The Hartree–Fock weight in 2-pyrimidinone, from energy moments

2-Pyrimidinone, C₄H₄N₂O, is the planar ring NH–C(O)–N–CH–CH–CH, numbered 1 to 6 in that order, with O7 on C2. The ring atoms lie on a circle in the yz plane, with z pointing from its centre to N1 and numbers increasing from +z towards +y, and outside bonds are radial. It has N1–C2 = 1.41, C2–N3 = 1.40, N3–C4 = 1.30, C4–C5 = 1.43, C5–C6 = 1.37, C6–N1 = 1.36, C2–O7 = 1.21, N–H = 1.01 and C–H = 1.09 Å. Ĥ is the Coulomb Hamiltonian of 8 π electrons (42 more are frozen) in 7 orbitals: π₁² π₂² π₃² π₄² of Hartree–Fock (RHF) in cc-pVDZ, and the 3 virtual π combinations closest to the STO-3G space. Its rounded integrals define a finite-basis problem, not the continuum one. Energies are in mEh, with totals counted from E(RHF) = −337.586 Eh. The Fock levels are π₁ −624 (34% on N1), π₂ −493 (38% on O7), π₃ −467 (34% on C4), π₄ −335 (34% on C5), π₅ 165 (33% on C4), π₆ 250 (35% on C2) and π₇ 408 (22% on C2). Percentages are uncertified weights of orbitals on atoms and, below, of vectors in excitations i → a of the RHF determinant (only the largest are listed).

ψ is the lowest of 490 ¹A′ states (in Cs), with energy E₀. Bound w = |⟨Φ|ψ⟩|², for the RHF determinant Φ, from its Lanczos coefficients a_k (diagonal) and b_k, which encode its energy moments, and a sharp floor under the second level. Bounds are rounded outwards. Widths are taken from the printed bounds; other table entries, intermediate steps and diagnostics use unrounded values.

As exceptions, (V/D)², the share of the variance and the share of the slack come from the printed numbers.

The second ¹A′ level (75% π₄ → π₅), rounded down, is β = 183. A verified Cholesky factorization of Ĥ − β plus a rank-one term proves that only ψ lies below it (this step needs the whole matrix, and is not timed below). So w is Φ's whole weight below 183. These are the heaviest excitations in ψ, each with the norm V and mean energy D of its part of ĤΦ, and the first-order weight (V/D)² (all uncertified):
excitation | coupling V | energy D | (V/D)² | weight in ψ
π₃² → π₅² | 72 | 799 | 0.0081 | 0.0078
π₂ π₄ → π₅ π₆ | 48 | 888 | 0.0029 | 0.0061
π₄² → π₆² | 60 | 746 | 0.0065 | 0.0060
π₄² → π₅² | 50 | 617 | 0.0066 | 0.0049
π₃ π₄ → π₅ π₇ | 54 | 1021 | 0.0028 | 0.0046

Their V² make up 27% of the variance, b₁² = 245.29². With a₁ = 0, Cantelli's inequality gives w ≥ 183²/(183² + 245.29²) ≈ 0.357. Next, a₂ = 955.70, so the Ritz values are 477.85 ∓ √(477.85² + 245.29²) = −59.28 and 1014.98. As E₀ is below the first, averaging (Ĥ − 1014.98)² in Φ gives w ≤ (245.29² + 1014.98²)/1074.26² ≈ 0.945 (Gauss). For the other side, the pivots of the Lanczos matrix minus β start from d₁ = −183, with d₂ = 955.70 − 183 + 245.29²/183 = 1101.5. Closing the chain with a* = β + b₂²/d₂ = 183 + 404.72²/1101.5 = 331.7 makes β an eigenvalue, with the levels −91.2, 183 and 1195.6 (Gauss–Radau) and the lowest eigenvector (1, −0.3719, 0.3559). No spectrum with these moments has less weight below β (Chebyshev–Markov–Stieltjes), so w ≥ 1/(1 + 0.3719² + 0.3559²) ≈ 0.790.

Repeating this for 10 steps (1 ms to find a_k and b_k), the lowest levels also enclose E₀ (Lehmann, Ritz). The last column uses the uncertified w = 0.91425:
k | a_k | b_k | d_k | a* | E₀ ≥ | E₀ ≤ | w ≥ | w ≤ | width/(1 − w)
1 | 0 | 245 | −183 | −146 | −328.8 | 0 | 0.357 | 1 | 7.5
2 | 956 | 405 | 1101 | 332 | −91.3 | −59.2 | 0.790 | 0.945 | 1.8
3 | 1429 | 685 | 1097 | 610 | −72.8 | −65.9 | 0.883 | 0.928 | 0.52
4 | 1625 | 822 | 1015 | 848 | −69.7 | −67.6 | 0.904 | 0.921 | 0.20
5 | 1904 | 904 | 1056 | 957 | −68.93 | −68.24 | 0.9109 | 0.9176 | 0.078
6 | 1993 | 977 | 1036 | 1104 | −68.72 | −68.46 | 0.9130 | 0.9159 | 0.034
7 | 2091 | 1002 | 988 | 1200 | −68.645 | −68.549 | 0.9137 | 0.9151 | 0.016
8 | 2312 | 1130 | 1112 | 1331 | −68.622 | −68.583 | 0.91408 | 0.91465 | 0.0066
9 | 2274 | 1018 | 943 | 1281 | −68.614 | −68.598 | 0.91419 | 0.91444 | 0.0029
10 | 2021 | 979 | 740 | 1479 | −68.6111 | −68.6057 | 0.914232 | 0.914329 | 0.0011

At k = 3, 69% of the slack is in the lower bound, whose spectrum puts 0.061 at 183. The true second level has 0.0058, and the heaviest excited levels have 0.0058 at 184 (75% π₄ → π₅), 0.0082 at 360 (28% π₃ → π₅) and 0.0063 at 559 (7.4% π₃ π₄ → π₅²), uncertified. Lowering β to 57 or −18 would leave w ≥ 0.794 or 0.462. Knowing E₀ = −68.61 would give Eckart's w ≥ 183/251.61 ≈ 0.727, and Gordon's w ≤ 1/(1 + (68.61/245.29)²) ≈ 0.928, and then [0.894, 0.919] at k = 2, [0.9099, 0.9159] at k = 3 and [0.9130, 0.9149] at k = 4.